Chiral Rabi model with a cross-Kerr term: bounds on ⟨b†b⟩

A doublet (σz = ±1, σ₊ = σ₋† = |↑⟩⟨↓|) couples to untruncated oscillators a and b. In units of a's quantum,
H = a†a + b†b + 0.1σz + 0.05a†a b†b + 0.6(aσ₊ + a†σ₋) + 0.6(b†σ₊ + bσ₋).
Enclose ⟨b†b⟩ in the lowest of the states that H connects to |0,0,↓⟩ (no quanta in a, none in b).

Bounds are rounded outwards (lower ones down, upper ones up), and pivots are rounded down. Widths come from the printed numbers.

aσ₊ annihilates |0,0,↓⟩, and b†σ₊ and a†σ₋ alternately generate |0,0,↓⟩, |0,1,↑⟩, |1,1,↓⟩, |1,2,↑⟩, |2,2,↓⟩, …. In this chain d(n) = ⟨n|H|n⟩ and β(n) = ⟨n−1|H|n⟩², counting sites from 0.
|j,j,↓⟩: d(2j) = j + j − 0.1 + 0.05j² = 0.05j² + 2j − 0.1, β(2j) = 0.36j.
|j,j+1,↑⟩: d(2j+1) = j + (j+1) + 0.1 + 0.05j(j+1) = 0.05j² + 2.05j + 1.1, β(2j+1) = 0.36(j+1).
Thus d = −0.1, 1.1, 1.95, 3.2, 4.1, 5.4, 6.35, 7.7, … and β = 0, 0.36, 0.36, 0.72, 0.72, 1.08, 1.08, 1.44, ….

The lowest state is a trial state for H + εb†b, whose lowest level therefore obeys E(ε) ≤ E(0) + ε⟨b†b⟩. So E(0) is needed from above, and E(±ε) from below. The state ψ = (100, −46, 13, −3) has Σψ² = 12294 and Σdψ² = −1000 + 2327.6 + 329.55 + 28.8 = 1685.95, and the links subtract 2(4600√0.36 + 598√0.36 + 39√0.72) ≥ 6303.7, so ⟨H⟩ ≤ (1685.95 − 6303.7)/12294 ≤ −0.3756. Its own value of b†b, (2116 + 169 + 18)/12294 ≈ 0.187, is no bound.

For ε = 0.05, d(2j) = 0.05j² + 2.05j − 0.1 and d(2j+1) = 0.05j² + 2.1j + 1.15. For any weight q > 0, a link can lower the energy by at most qψ(n)² + (β/q)ψ(n−1)², by a completed square. So H ≥ diag R, with R(n) = d(n) − q(n) − β(n+1)/q(n+1) and q(0) = 0. The weights q(2j) = 1.6j and q(2j+1) = 1.6(j+1) give
R(2j) = 0.05j² + 2.05j − 0.1 − 1.6j − 0.225 = 0.05j² + 0.45j − 0.325,
R(2j+1) = 0.05j² + 2.1j + 1.15 − 1.6(j+1) − 0.225 = 0.05j² + 0.5j − 0.675.
Beyond site 3, R(n) ≥ R(5) = 0.525 ≥ x = −0.3668, so there the pivots of H − x, eliminated inwards by p(n) = d(n) − x − β(n+1)/p(n+1), are at least q(n). From q(4) = 3.2, rounding down:
p(3): 3.6668 − 0.72/3.2 → 3.4418
p(2): 2.3668 − 0.72/3.4418 → 2.1576
p(1): 1.5168 − 0.36/2.1576 → 1.3499
p(0): 0.2668 − 0.36/1.3499 → 0.0001
All are positive, so E(0.05) ≥ −0.3668.

For ε = −0.05, d(2j) = 0.05j² + 1.95j − 0.1 and d(2j+1) = 0.05j² + 2j + 1.05. The same q gives R(2j) = 0.05j² + 0.35j − 0.325 and R(2j+1) = 0.05j² + 0.4j − 0.775. Beyond site 3, R(n) ≥ R(5) = 0.225 ≥ x = −0.3856, and from q(4) = 3.2:
p(3): 3.4856 − 0.72/3.2 → 3.2606
p(2): 2.2856 − 0.72/3.2606 → 2.0647
p(1): 1.4356 − 0.36/2.0647 → 1.2612
p(0): 0.2856 − 0.36/1.2612 → 0.0001
So E(−0.05) ≥ −0.3856.

Hence ⟨b†b⟩ ≥ (−0.3668 + 0.3756)/0.05 = 0.176 and ⟨b†b⟩ ≤ (−0.3756 + 0.3856)/0.05 = 0.2. With more digits in the energies, and ⟨b†b⟩ ≈ 0.187 as the scale:
last site kept | ε | lower | upper | width/⟨b†b⟩
1 | ±0.1 | −0.20 | 0.77 | 5.2
1 | ±0.01 | −3.53 | 3.90 | 40
1 | ±0.001 | −36.9 | 37.3 | 397
3 | ±0.1 | 0.175 | 0.201 | 0.14
3 | ±0.01 | 0.167 | 0.208 | 0.22
3 | ±0.001 | 0.00 | 0.38 | 2.0
7 | ±0.1 | 0.176 | 0.200 | 0.13
7 | ±0.01 | 0.1863 | 0.1886 | 0.012
7 | ±0.001 | 0.18733 | 0.18756 | 0.0012

The curvature −E″(0) ≈ 0.22 adds about 0.22|ε| to the width at small ε, while errors in the energies are divided by |ε|. From the row with last site 7 and ε = ±0.001, 0.18733 ≤ ⟨b†b⟩ ≤ 0.18756.